Ground-state bootstrap of a soft mode with three components

On the whole of ℝ³, with ħ = 1, H = ½(p_x² + p_y² + p_z²) + V and
  V = 0.25(x² + y² + z²) + 0.25(x² + y² + z²)² + 3xy + 0.5xyz.
Bound the ground energy E₀ on both sides.

Bounds, including derived ones, are rounded outwards (lower ones down, upper ones up). Widths and growth factors come from the printed numbers, and keep two significant digits.

Expanded, V = 0.25x⁴ + 0.5x²y² + 0.5x²z² + 0.25y⁴ + 0.5y²z² + 0.25z⁴ + 0.5xyz + 0.25x² + 3xy + 0.25y² + 0.25z². The ground state is invariant under (x, y) → (−x, −y) and (x, y) → (y, x). The partial derivatives of V are
  V_x = x³ + xy² + xz² + 0.5yz + 0.5x + 3y
  V_y = x²y + y³ + yz² + 0.5xz + 3x + 0.5y
  V_z = x²z + y²z + z³ + 0.5xy + 0.5z
Stationarity, ⟨[H, O]⟩ = 0, gives
  O = xp_x: ⟨p_x²⟩ = ⟨x⁴⟩ + ⟨x²y²⟩ + ⟨x²z²⟩ + 0.5⟨xyz⟩ + 0.5⟨x²⟩ + 3⟨xy⟩
  O = zp_z: ⟨p_z²⟩ = ⟨x²z²⟩ + ⟨y²z²⟩ + ⟨z⁴⟩ + 0.5⟨xyz⟩ + 0.5⟨z²⟩
  O = p_z: ⟨x²z⟩ + ⟨y²z⟩ + ⟨z³⟩ + 0.5⟨xy⟩ + 0.5⟨z⟩ = 0
So E₀ = ⟨ε⟩, with ε = 0.75x⁴ + 1.5x²y² + 1.5x²z² + 0.75y⁴ + 1.5y²z² + 0.75z⁴ + 1.25xyz + 0.5x² + 6xy + 0.5y² + 0.5z².

Every state has ⟨O†O⟩ ≥ 0, and the ground state also has ⟨O†[H, O]⟩ ≥ 0, as O cannot lower its energy. For O = ∂_x + W, with a polynomial W, these are ⟨P⟩ ≥ 0 and ⟨N⟩ ≥ 0, where
  P = xV_x + W² − W_x, N = ½V_xx − 2WV_x + 0.5|∇W|², and likewise in the other variables.

From below:
  O = ∂_x + 1.4x + 1.1y + 0.03xz + 0.13yz: P₁ = x⁴ + x²y² + 1.0009x²z² + 0.0078xyz² + 0.0169y²z² + 0.084x²z + 0.93xyz + 0.286y²z + 2.46x² + 6.08xy + 1.21y² − 0.03z − 1.4
  O = ∂_y + 1.1x + 1.4y + 0.13xz + 0.03yz: P₂ = x²y² + 0.0169x²z² + 0.0078xyz² + y⁴ + 1.0009y²z² + 0.286x²z + 0.93xyz + 0.084y²z + 1.21x² + 6.08xy + 2.46y² − 0.03z − 1.4
  O = ∂_z − 0.13 + 1.7z − 0.04x² + 0.03xy − 0.04y² + 0.07z²: P₃ = 0.0016x⁴ − 0.0024x³y + 0.0041x²y² + 0.9944x²z² − 0.0024xy³ + 0.0042xyz² + 0.0016y⁴ + 0.9944y²z² + 1.0049z⁴ − 0.136x²z + 0.602xyz − 0.136y²z + 0.238z³ + 0.0104x² − 0.0078xy + 0.0104y² + 3.3718z² − 0.582z − 1.6831
  ε − 0.5P₁ − 0.5P₂ − 0.5P₃ = 0.2492x⁴ + 0.0012x³y + 0.49795x²y² + 0.4939x²z² + 0.0012xy³ − 0.0099xyz² + 0.2492y⁴ + 0.4939y²z² + 0.24755z⁴ − 0.117x²z + 0.019xyz − 0.117y²z − 0.119z³ − 1.3402x² − 0.0761xy − 1.3402y² − 1.1859z² + 0.321z + 2.24155
This equals 0.3 + 0.031x²z² + vᵀGv, where the positive pivots of G's Gaussian elimination show that it is a sum of squares:
  v = (z², y², xy, x², z, 1), G = [0.24755, 0.24695, −0.00495, 0.23145, −0.0595, −0.656; 0.24695, 0.2492, 0.0006, 0.234, −0.0585, −0.6701; −0.00495, 0.0006, 0.02995, 0.0006, 0.0095, −0.03805; 0.23145, 0.234, 0.0006, 0.2492, −0.0585, −0.6701; −0.0595, −0.0585, 0.0095, −0.0585, 0.1261, 0.1605; −0.656, −0.6701, −0.03805, −0.6701, 0.1605, 1.94155], pivots ≈ 0.25, 0.0028, 0.019, 0.029, 0.11, 0.038
Hence E₀ ≥ 0.3.

Give weight 1 to x, y and z and weight 2 to each momentum. Both conditions, for all O up to a total weight, and stationarity, for products of two such O, form a semidefinite program in the moments. Its least and greatest ⟨H⟩ bound E₀, and its duals are checked exactly. The width between the bounds is relative to the zero-point energy, E₀ − min V ≈ 2.89.

constraints | free moments | lower | upper | width | seconds
⟨V⟩ with position moments only | 13 | −1.6281 | none | — | 0.03
weight 2, without ⟨O†[H, O]⟩ ≥ 0 | 12 | 0.55 | none | — | 0.04
weight 2 (13 operators) | 15 | 0.55 | 1.70 | 0.40 | 0.07
weight 3 (32 operators) | 41 | 1.213 | 1.47 | 0.089 | 0.2
weight 4 (71 operators) | 80 | 1.26029 | 1.336 | 0.026 | 1
weight 5 (140 operators) | 159 | 1.2609551 | 1.26113 | 6.1×10⁻⁵ | 16

Trial states give E₀ ≤ 1.49 (Hartree product) and E₀ ≤ 1.2609634 (24 oscillator states a variable). The bootstrap's upper bound passes the first at weight 3.

With constraints left out at weight 4, each bound's distance from the opposite end of the best interval, [1.2609551, 1.2609634], grows by the factor in brackets:

restriction | lower | upper
momenta appear in no product | 1.181 (×120) | 1.65 (×5.2)
no product of two momenta | 1.2530 (×12) | 1.348 (×1.2)
no O above weight 2 mixes variables | 1.03 (×340) | 1.54 (×3.7)
no O above weight 2 mixes three variables | 1.26009 (×1.3) | 1.341 (×1.1)
⟨O†O⟩ only to weight 3 | 1.236 (×37) | 1.354 (×1.2)

The same constraints bound other means. The further columns are uncertified.

mean of | certified at weight 4 | a loose optimum at weight 2, without ⟨O†[H, O]⟩ ≥ 0 | Hartree product state
z | [0.076, 0.092] | 0.13 | 0.10
x² | [0.71, 0.83] | 1.163 | 0.90
z² | [0.3069, 0.3158] | 0.30 | 0.29
xy | [−0.62, −0.50] | −0.96 | −0.65
y²z² | [0.206, 0.235] | 0.21 | 0.26
x⁴ | [1.12, 1.37] | 1.425 | 1.50
p_x² | [0.79, 0.92] | 0.68 | 1.03

The loose optimum has ⟨x⁴⟩/⟨x²⟩² = 1.05, while the true ratio is in [1.6, 2.8]. O = x − y + 0.03xz − 0.03yz − 0.05x³ + 0.12x²y − 0.12xy² − 0.02xz² + 0.05y³ + 0.02yz² has zero mean, ⟨O[H, O]⟩ ≤ 0.5611 and ⟨O²⟩ ≥ 1.5504, so E₁ − E₀ ≤ 0.362 (diagonalization gives 0.331). The harmonic approximation min V + ½Σω, with min V ≈ −1.628 and ω ≈ 1.78, 2.27, 2.49, gives 1.642, which is provably too high.